Entropy of a sixteen-vertex model on the square lattice

Each edge of the infinite square lattice is empty (0) or carries a bond (1). A vertex has Boltzmann weight 1 with no bond, two bonds in line, two bonds at a right angle or three bonds; and is otherwise forbidden. Bound κ = lim Z^(1/N), where Z sums these weights on a rectangle of N vertices, with the outgoing edges free. The entropy per vertex is ln κ.

Bounds are rounded outwards (lower ones down, upper ones up). Gaps and percentages come from the printed numbers.

Let λₙ and μₙ be the growth factors of Z per row on an open strip and on a cylinder, with rows of n vertices. Building Z column by column instead uses a matrix S that is symmetric, because the weights are mirror symmetric. Rayleigh's principle for S, with half of a strip as trial vector, gives κ^(n−m) ≥ λₙ/λₘ for even m < n, and tr Sⁿ gives κⁿ ≤ μₙ for even n (Calkin–Wilf).

Each growth factor is the top eigenvalue of a transfer matrix T, in which a row stands for the n edges that lead to the next. Rows equivalent under spatial symmetry form one class. Entry (i, j) sums the weights of all rows of class j that can follow one of class i. Rows that are forbidden, or that nothing can follow, are left out.

With no vertices a row is one free edge, so λ₀ = 2.
Strip of 1, on 0, 1: T = [2 3; 3 3], so λ₁ = (5 + √37)/2 ≈ 5.5414.
Strip of 2, on 00, 01, 11: T = [2 6 5; 3 8 4; 5 8 5] has the characteristic factor x³ − 15x² − 9x + 34, so λ₂ ≈ 15.440.
Cylinder of 2, joined both ways round, on 00, 01, 11: T = [2 2 3; 1 4 2; 3 4 3] has the characteristic factor x³ − 9x² + 7x + 10, so μ₂ ≈ 7.9633.
Strip of 3, on 000, 001, 010, 011, 101, 111: T = [2 6 3 10 5 8; 3 8 5 12 4 7; 3 10 3 8 8 5; 5 12 4 10 7 7; 5 8 8 14 5 5; 8 14 5 14 5 8] maps (15, 17, 16, 19, 19, 23) to (649, 726, 682, 827, 815, 983), so 682/16 ≤ λ₃ ≤ 827/19. Numerically, λ₃ ≈ 43.002.
Cylinder of 3, on 000, 001, 011, 111: T = [2 3 9 4; 1 7 8 3; 3 8 9 3; 4 9 9 4] maps (40, 41, 49, 55) to (864, 884, 1054, 1190), so 1054/49 ≤ μ₃ ≤ 1190/55. Numerically, μ₃ ≈ 21.557.
Strip of 4, on 0000, 0001, 0010, 0011, 0101, 0110, 0111, 1001, 1011, 1111: T = [2 6 6 10 10 5 16 5 16 13; 3 8 10 12 12 8 20 4 14 11; 3 10 8 12 12 4 12 8 18 9; 5 12 12 18 12 5 16 7 18 12; 5 12 12 12 18 7 14 7 18 6; 5 16 8 10 14 5 14 13 18 10; 8 20 12 16 14 7 18 11 18 11; 5 8 16 14 14 13 22 5 10 10; 8 14 18 18 18 9 18 5 18 9; 13 22 18 24 12 10 22 10 18 13] maps (30, 33, 31, 38, 35, 36, 43, 37, 42, 51) to (3562, 3985, 3715, 4517, 4179, 4325, 5120, 4461, 5072, 6101), so 3562/30 ≤ λ₄ ≤ 5072/42. Numerically, λ₄ ≈ 119.77.
Cylinder of 4, on 0000, 0001, 0011, 0101, 0111, 1111: T = [2 4 12 6 16 7; 1 10 12 6 16 5; 3 12 16 6 16 6; 3 12 12 10 16 2; 4 16 16 8 18 5; 7 20 24 4 20 7] maps (34, 35, 41, 37, 46, 56) to (2050, 2114, 2472, 2232, 2756, 3382), so 2756/46 ≤ μ₄ ≤ 2114/35. Numerically, μ₄ ≈ 60.209.
Cylinder of 6, on 000000, 000001, 000011, 000101, 000111, 001001, 001011, 001111, 010101, 010111, 011011, 011111, 111111: T = [2 6 18 18 24 9 48 42 8 42 21 66 18; 1 16 20 20 30 10 60 42 10 42 21 58 13; 3 20 30 26 38 13 68 52 10 44 22 62 15; 3 20 26 30 34 13 68 36 14 48 22 50 7; 4 30 38 34 50 15 76 54 10 46 23 64 14; 3 20 26 26 30 17 76 44 10 36 22 46 11; 4 30 34 34 38 19 84 46 14 46 23 52 10; 7 42 52 36 54 22 92 66 10 42 25 64 15; 4 30 30 42 30 15 84 30 22 54 27 36 2; 7 42 44 48 46 18 92 42 18 58 25 52 7; 7 42 44 44 46 22 92 50 18 50 29 56 11; 11 58 62 50 64 23 104 64 12 52 28 66 13; 18 78 90 42 84 33 120 90 4 42 33 78 18] maps (23, 24, 28, 25, 31, 25, 29, 35, 26, 33, 34, 40, 48) to (10787, 11161, 12994, 11670, 14537, 11590, 13537, 16503, 12301, 15263, 15767, 18690, 22511), so 15263/33 ≤ μ₆ ≤ 12301/26. Numerically, μ₆ ≈ 466.86.

Each eigenvalue lies between a Rayleigh quotient and the largest ratio (Tv)ᵢ/vᵢ of a positive vector (Collatz–Wielandt), and what follows uses those enclosures unrounded, or the exact values. The table takes the best m, and gives the least gap so far in ln κ over the entropy, Δ ≈ 1.02 per vertex.
n | m | κ ≥ | κ ≤ | gap/Δ | time
1 | 0 | 2.7706 | – | – | <0.01 s
2 | 0 | 2.7785 | 2.8220 | 1.5% | <0.01 s
3 | 2 | 2.7850 | – | 1.3% | <0.01 s
4 | 2 | 2.78516 | 2.78558 | 0.015% | <0.01 s
5 | 4 | 2.78524 | – | 0.012% | <0.01 s
6 | 4 | 2.7852423 | 2.7852483 | 0.00021% | <0.01 s
7 | 6 | 2.7852433 | – | 0.00018% | <0.01 s
8 | 6 | 2.78524339 | 2.78524350 | 3.9×10⁻⁶% | <0.01 s
9 | 8 | 2.785243408 | – | 3.2×10⁻⁶% | <0.01 s
10 | 8 | 2.7852434086 | 2.7852434106 | 7.0×10⁻⁸% | 0.01 s

Parity matters here: λ₂/λ₁ = 2.7864 exceeds κ and μ₃^(1/3) = 2.7831 is below κ. In ln κ, the row n = 4 lies 0.0029% of Δ below the best lower bound and 0.012% above the best upper one, whereas the naive λ₄^(1/4) = 3.308 lies 17% above the upper.

Altogether 1.02433526941 ≤ ln κ ≤ 1.02433527014. Averaging each vertex weight independently, like Pauling, gives κ ≈ 4 × 11/16 = 2.7500, whose logarithm lies 1.2% of Δ below the lower bound.